A local energy with a node for a linear rotor in an axial field

(a) A linear rotor has H = L² + V with V = −2 cos θ, in units of its rotational constant. E₀ < E₁ < … are its levels among functions of θ alone. Bound the excited level E₁.
(b) As in (a), with V = −4 cos θ.
(c) As in (a), with V = −6 cos θ.

Bounds are rounded outwards (lower ones down, upper ones up). Gaps and percentages come from the rounded numbers as printed.

(a) Here ∇²ψ = ψ″ + ψ′ cot θ, with weight sin θ. With c = cos θ ∈ [−1, 1], V = −2c.

Let ξ = P exp(−∫W dθ) have one node in 0 < θ < π. States that vanish at ξ's node form a subspace of codimension one, on which Barta's argument works on each side, so E₁ ≥ inf U with U = Hξ/ξ = V + div W − W² + (2WP′ − ∇²P)/P and div W = W′ + W cot θ. W is chosen to cancel the pole, and primes mean d/dθ.

Take P = c − 2/5 and W = (10/21) sin θ. Then
  2WP′ − ∇²P = 20c²/21 + 2c − 20/21 = (20c/21 + 50/21)(c − 2/5)
  V + div W − W² = 100c²/441 − 22c/21 − 100/441
  U = 100c²/441 − 2c/21 + 950/441
  U − 107/50 = 100c²/441 − 2c/21 + 313/22050 = (100/441)(c − 21/100)² + 37/8820 ≥ 0
so E₁ ≥ 107/50 = 2.14.

Upper bound. The eigenvalues of H on any two-dimensional subspace, its Ritz values, lie above E₀ and E₁ in turn. Take φ = 1 and the orthogonal χ = c. Matrix elements are taken as (g, Hh) = ∫(g′h′ + Vgh). Averaging over the normalized measure, ⟨cⁿ⁺²⟩/⟨cⁿ⟩ = (n + 1)/(n + 3) and odd moments vanish, so ⟨c²⟩ = 1/3. Then
  (φ, Hφ) = ⟨−2c⟩ = 0
  (φ, Hχ) = ⟨−2c²⟩ = −2/3
  (χ, Hχ) = ⟨−2c³ − c² + 1⟩ = −1/3 + 1 = 2/3
  ‖χ‖² = ⟨c²⟩ = 1/3
The Ritz values solve E(E − 2) = 4/3, so E₀ ≤ 1 − √(1² + 4/3) = 1 − √21/3 < −0.52 and E₁ ≤ 1 + √(1² + 4/3) = 1 + √21/3 < 2.53.

So 2.14 ≤ E₁ ≤ 2.53, a gap of 14% of the spacing E₁ − E₀ (2.84). Numerically (uncertified) E₁ ≈ 2.287. On the same scale the lower bound misses it by 5.2%, and the upper by 8.6%.

(b) With c = cos θ ∈ [−1, 1], V = −4c.

Take P = c − 3/5 and W = (15/16) sin θ. Then
  2WP′ − ∇²P = 15c²/8 + 2c − 15/8 = (15c/8 + 25/8)(c − 3/5)
  V + div W − W² = 225c²/256 − 17c/8 − 225/256
  U = 225c²/256 − c/4 + 575/256
  U − 89/40 = 225c²/256 − c/4 + 27/1280 = (20/27)(c − 27/160)² + 955c²/6912 ≥ 0
so E₁ ≥ 89/40 > 2.22.

Upper bound. Take φ = 1 and the orthogonal χ = c. Averaging over the normalized measure, ⟨cⁿ⁺²⟩/⟨cⁿ⟩ = (n + 1)/(n + 3) and odd moments vanish, so ⟨c²⟩ = 1/3. Then
  (φ, Hφ) = ⟨−4c⟩ = 0
  (φ, Hχ) = ⟨−4c²⟩ = −4/3
  (χ, Hχ) = ⟨−4c³ − c² + 1⟩ = −1/3 + 1 = 2/3
  ‖χ‖² = ⟨c²⟩ = 1/3
The Ritz values solve E(E − 2) = 16/3, so E₀ ≤ 1 − √(1² + 16/3) = 1 − √57/3 < −1.51 and E₁ ≤ 1 + √(1² + 16/3) = 1 + √57/3 < 3.52.

So 2.22 ≤ E₁ ≤ 3.52, a gap of 30% of the spacing E₁ − E₀ (4.31). Numerically (uncertified) E₁ ≈ 2.602. On the same scale the lower bound misses it by 8.9%, and the upper by 21%.

(c) With c = cos θ ∈ [−1, 1], V = −6c.

Take P = c − 2/3 and W = (6/5) sin θ. Then
  2WP′ − ∇²P = 12c²/5 + 2c − 12/5 = (12c/5 + 18/5)(c − 2/3)
  V + div W − W² = 36c²/25 − 18c/5 − 36/25
  U = 36c²/25 − 6c/5 + 54/25
  U − 15/8 = 36c²/25 − 6c/5 + 57/200 = (36/25)(c − 5/12)² + 7/200 ≥ 0
so E₁ ≥ 15/8 > 1.87.

Upper bound. Take φ = 1 and the orthogonal χ = c. Averaging over the normalized measure, ⟨cⁿ⁺²⟩/⟨cⁿ⟩ = (n + 1)/(n + 3) and odd moments vanish, so ⟨c²⟩ = 1/3. Then
  (φ, Hφ) = ⟨−6c⟩ = 0
  (φ, Hχ) = ⟨−6c²⟩ = −2
  (χ, Hχ) = ⟨−6c³ − c² + 1⟩ = −1/3 + 1 = 2/3
  ‖χ‖² = ⟨c²⟩ = 1/3
The Ritz values solve E(E − 2) = 12, so E₀ ≤ 1 − √(1² + 12) = 1 − √13 < −2.60 and E₁ ≤ 1 + √(1² + 12) = 1 + √13 < 4.61.

So 1.87 ≤ E₁ ≤ 4.61, a gap of 48% of the spacing E₁ − E₀ (5.65). Numerically (uncertified) E₁ ≈ 2.587. On the same scale the lower bound misses it by 13%, and the upper by 36%.